Effective mass along ∇x from the ground state's density, in a square lattice with plane group p4

In the infinite continuum, H = −∇² + (∇²√ρ)/√ρ has ground state √ρ, where

ρ = 1 − 0.4 C₁ + 0.2 C₂ − 0.25 C₃
C₁ = cos x + cos y
C₂ = cos 2x + cos 2y
C₃ = cos(2x + y) + cos(x − 2y)

For small k along ∇x the lowest band is φ|k|². Bound φ = m/m*, which is also a mean-field condensate's superfluid fraction at this density.

Bounds are rounded outwards (lower ones down, upper ones up). Percentages come from the printed numbers.

For periodic u, the state √ρ exp(iκ(x + u)) has energy κ²J, where J = ⟨ρ|∇(x + u)|²⟩ is a mean over the cell. The best u is exact to order κ², so φ = min J. Subdivision and a term-by-term estimate prove 0.09 ≤ ρ ≤ 2.7, so φ ≥ 0.09. By Cauchy–Schwarz, any conserved current also gives a lower bound. A uniform one gives φ ≥ 1/⟨1/ρ⟩ ≥ 0.71, and straight streamlines (Leggett) the mean of each line's harmonic mean, φ ≥ 0.82. At fixed x, ρ averages to 1 − 0.4 cos x + 0.2 cos 2x, so the best u(x) gives the harmonic mean of that, φ ≤ 0.92.

Any u has a residual r = ∇·ρ∇(x + u), and correcting it would lower J by exactly ⟨r (−∇·ρ∇)⁻¹ r⟩. Replacing ρ there by its extremes puts the minimum between J − R/0.09 and J − R/2.7, where R = ⟨r (−∇²)⁻¹ r⟩. These 24 waves are needed, with −∇²f = tf:

wave | t | mean square
f₁ = sin x | 1 | 1/2
f₂ = sin 2x | 4 | 1/2
f₃ = sin(2x + y) | 5 | 1/2
f₄ = sin(x − 2y) | 5 | 1/2
f₅ = sin y | 1 | 1/2
f₆ = sin(x + y) | 2 | 1/2
f₇ = sin(x − y) | 2 | 1/2
f₈ = sin 2y | 4 | 1/2
f₉ = sin(2x − y) | 5 | 1/2
f₁₀ = sin(x + 2y) | 5 | 1/2
f₁₁ = sin(2x + 2y) | 8 | 1/2
f₁₂ = sin(2x − 2y) | 8 | 1/2
f₁₃ = sin 3x | 9 | 1/2
f₁₄ = sin(3x + y) | 10 | 1/2
f₁₅ = sin(3x − y) | 10 | 1/2
f₁₆ = sin(x + 3y) | 10 | 1/2
f₁₇ = sin(x − 3y) | 10 | 1/2
f₁₈ = sin(3x − 2y) | 13 | 1/2
f₁₉ = sin(2x + 3y) | 13 | 1/2
f₂₀ = sin 4x | 16 | 1/2
f₂₁ = sin(4x + y) | 17 | 1/2
f₂₂ = sin(x − 4y) | 17 | 1/2
f₂₃ = sin(4x + 2y) | 20 | 1/2
f₂₄ = sin(2x − 4y) | 20 | 1/2

∇x·∇C₁ = −f₁, ∇x·∇C₂ = −2 f₂ and ∇x·∇C₃ = −2 f₃ − f₄. So u = 0 has r = 0.4 f₁ − 0.4 f₂ + 0.5 f₃ + 0.25 f₄ and R = 0.4²×(1/2)/1 + 0.4²×(1/2)/4 + 0.5²×(1/2)/5 + 0.25²×(1/2)/5 ≈ 0.13125, giving −0.46 ≤ φ ≤ 0.96, which gains nothing from below. Next vary u in f₁, f₂, f₃ and f₄.

−∇·(C₁∇f₁) = f₂ + (1/2) f₆ + (1/2) f₇
−∇·(C₂∇f₁) = (1/2) f₁ + (1/2) f₄ + (1/2) f₁₀ + (3/2) f₁₃
−∇·(C₃∇f₁) = (1/2) f₆ + f₁₂ + (3/2) f₁₄
−∇·(C₁∇f₂) = f₁ + 2 f₃ + 2 f₉ + 3 f₁₃
−∇·(C₂∇f₂) = 2 f₁₁ + 2 f₁₂ + 4 f₂₀
−∇·(C₃∇f₂) = f₁₀ + 3 f₁₈ + 4 f₂₁
−∇·(C₁∇f₃) = 2 f₂ + (3/2) f₆ + 3 f₁₁ + (7/2) f₁₄
−∇·(C₂∇f₃) = (1/2) f₅ + (3/2) f₉ + (7/2) f₁₉ + (9/2) f₂₁
−∇·(C₃∇f₃) = (5/2) f₁₅ + (5/2) f₁₆ + 5 f₂₃
−∇·(C₁∇f₄) = (3/2) f₇ − 2 f₈ + 3 f₁₂ + (7/2) f₁₇
−∇·(C₂∇f₄) = (1/2) f₁ − (3/2) f₁₀ + (7/2) f₁₈ + (9/2) f₂₂
−∇·(C₃∇f₄) = (5/2) f₁₅ − (5/2) f₁₆ + 5 f₂₄

With coefficients c₁, c₂, c₃ and c₄, J = 1 − 0.4 c₁ + 0.4 c₂ − 0.5 c₃ − 0.25 c₄ + 0.55 c₁² − 0.4 c₁c₂ + 0.1 c₁c₄ + 2 c₂² − 0.8 c₂c₃ + 2.5 c₃² + 2.5 c₄². Near its minimum, u = 0.34 f₁ − 0.05 f₂ + 0.09 f₃ + 0.04 f₄ has J ≈ 0.894 and
r = 0.002 f₁ + 0.008 f₂ + 0.01 f₃ + 0.016 f₄ − 0.009 f₅ + 0.1645 f₆ + 0.092 f₇ − 0.032 f₈ − 0.067 f₉ − 0.0345 f₁₀ + 0.128 f₁₁ + 0.153 f₁₂ − 0.162 f₁₃ + 0.2535 f₁₄ + 0.08125 f₁₅ + 0.03125 f₁₆ + 0.056 f₁₇ − 0.0655 f₁₈ − 0.063 f₁₉ + 0.04 f₂₀ − 0.131 f₂₁ − 0.036 f₂₂ + 0.1125 f₂₃ + 0.05 f₂₄.
Then R ≈ 0.0186 (its largest parts being 36% from f₆, 17% from f₁₄ and 11% from f₇), so 0.68 ≤ φ ≤ 0.89. The best u has the symmetry of ∇x·∇ρ, and all such waves up to a cutoff give:

symmetrized waves in u | J ≤ | φ ≥ | φ ≤ | width/(1 − φ) | time
10 with t ≤ 5 | 0.89 | 0.77 | 0.88 | 86% | 9 ms
22 with t ≤ 13 | 0.874 | 0.857 | 0.874 | 13% | 0.9 ms
50 with t ≤ 32 | 0.8722 | 0.8700 | 0.8721 | 1.6% | 3 ms
112 with t ≤ 72 | 0.871880 | 0.871827 | 0.871879 | 0.041% | 2 ms
248 with t ≤ 157 | 0.87187130 | 0.87187071 | 0.87187128 | 0.00044% | 10 ms

So 1.14695829 ≤ m*/m ≤ 1.14695905. Second order in ρ − 1 gives 1 − 0.13125, which is provably too low, by about 2.4% of 1 − φ.

Changing the modulation gives:

ρ | second order | certified φ
1 − 0.2 C₁ + 0.1 C₂ − 0.125 C₃ | 0.967 | [0.969, 0.970]
1 + 0.2 C₁ − 0.1 C₂ + 0.125 C₃ | 0.967 | [0.958, 0.959]
1 + 0.2 C₂ − 0.25 C₃ | 0.949 | [0.944, 0.945]
1 − 0.4 C₁ + 0.2 C₂ | 0.900 | [0.913, 0.914]